Levels of the one-dimensional well (1 + |x|)e^(−|x|), from integrals of the potential

On the whole line, H = −d²/dx² − g v(x), with v = (1 + |x|)e^(−|x|). Write its levels as −κ², with κ₁ > κ₂ > …. Bound κ₁ for g = 0.06, 0.2, 0.46, 0.8, 1.5 and 4, using only integrals of v and its derivatives. Relative errors are in brackets.

Bounds are rounded outwards (lower ones down, upper ones up). Percentages come from the printed numbers.

The Faddeev–Zakharov trace identities say that Σκ = I₁ + m₀, Σκ³ = I₃ − 3m₂, Σκ⁵ = I₅ + 5m₄ and Σκ⁷ = I₇ − 7m₆. The I are the Korteweg–de Vries integrals below, and mₙ = −∫₀^∞ kⁿ ln|t(k)| dk/π, where t is the transmission amplitude. Since |t| ≤ 1, the mₙ are moments of a positive measure, and dropping them gives bounds that alternate in direction.

Here, for x > 0, v′ = −x e^(−x) and v″ = (x − 1)e^(−x). Over the whole line, and enclosed in interval arithmetic,
∫v = 4
∫v² = 5/2 = 2.5
∫v³ = 52/27 ≈ 1.925926
∫v⁴ = 103/64 = 1.609375
∫v′² = 1/2 = 0.5
∫vv′² = 8/27 ≈ 0.2962963
∫v″² = 1/2 = 0.5

I₁ = (1/4)∫gv ≈ 1.000000g
I₃ = (3/16)∫g²v² ≈ 0.4687500g²
I₅ = (5/32)∫(g³v³ − g²v′²/2) ≈ 0.3009259g³ − 0.03906250g²
I₇ = (35/256)∫(g⁴v⁴ − 2g³vv′² + g²v″²/5) ≈ 0.2200317g⁴ − 0.08101852g³ + 0.01367188g²

For g ≤ 0.46 there is exactly one level: I₁ > 0 requires one, a wall at x = 0 removes at most one, and a validated node count finds none on either side of it. So κ₁ lies above I₁ and I₅^(1/5) (if I₅ > 0), and below I₃^(1/3) and I₇^(1/7). Cauchy–Schwarz does better: m₂² ≤ m₀m₄ raises the lower bound, and m₄² ≤ m₂m₆ lowers the upper one. Errors are measured from the middle of the node count's interval.
- g = 0.06: the four integrals are about 0.0600000, 0.00168750, −0.0000756250 and 0.0000345704. So κ₁ is above 0.0600 (39%), and below 0.1191 (21%) and 0.231 (134%). Cauchy–Schwarz leaves 0.0722 (27%) to 0.1137 (15%), and node counting gives 0.09878 < κ₁ < 0.09879.
- g = 0.2: the four integrals are about 0.200000, 0.0187500, 0.000844907 and 0.000250778. So κ₁ is above 0.200 (22%) and 0.242 (5.9%), and below 0.2657 (3.3%) and 0.306 (19%). Cauchy–Schwarz leaves 0.2493 (3.1%) to 0.2620 (1.8%), and node counting gives 0.25730 < κ₁ < 0.25731.
- g = 0.46: the four integrals are about 0.460000, 0.0991875, 0.0210253 and 0.00485877. So κ₁ is above 0.4600 (0.57%) and 0.46190 (0.16%), and below 0.46290 (0.060%) and 0.4673 (1.0%). Cauchy–Schwarz leaves 0.46215 (0.10%) to 0.46275 (0.028%), and node counting gives 0.462620 < κ₁ < 0.462621.

With any number of levels, κ₁³ ≤ I₃, κ₁⁷ ≤ I₇ and κ₁² ≥ I₅/I₃. If κ₁³ has to exceed I₃/2, then κ₁⁵ + (I₃ − κ₁³)^(5/3) ≥ I₅ is stronger.
- g = 0.8: the four integrals are about 0.800000, 0.300000, 0.129074 and 0.0573935. So κ₁ is below 0.6695 (0.83%) and 0.66481 (0.13%), and above 0.6559 (1.2%) and 0.66369 (0.041%). As I₁ exceeds the best upper bound, there are at least two levels. Node counting gives 0.663965 < κ₁ < 0.663966, and numerically κ ≈ 0.6640 and 0.1853, whose cubes make up 99.7% of I₃.
- g = 1.5: the four integrals are about 1.50000, 1.05469, 0.927734 and 0.871235. So κ₁ is below 1.018 (3.9%) and 0.9806 (0.13%), and above 0.937 (4.3%) and 0.97919 (0.014%). As I₁ exceeds the best upper bound, there are at least two levels. Node counting gives 0.979330 < κ₁ < 0.979331, and numerically κ ≈ 0.97933, 0.48595 and 0.061719, whose cubes make up 99.96% of I₃.
- g = 4: the four integrals are about 4.00000, 7.50000, 18.6343 and 51.3617. So κ₁ is below 1.96 (13%) and 1.756 (1.2%), and above 1.57 (9.5%) and 1.664 (4.1%). As I₁ exceeds twice the best upper bound, there are at least three levels. Node counting gives 1.7346 < κ₁ < 1.7347, and numerically κ ≈ 1.735, 1.216, 0.7634 and 0.3249, whose cubes make up all but at most 0.01% of I₃.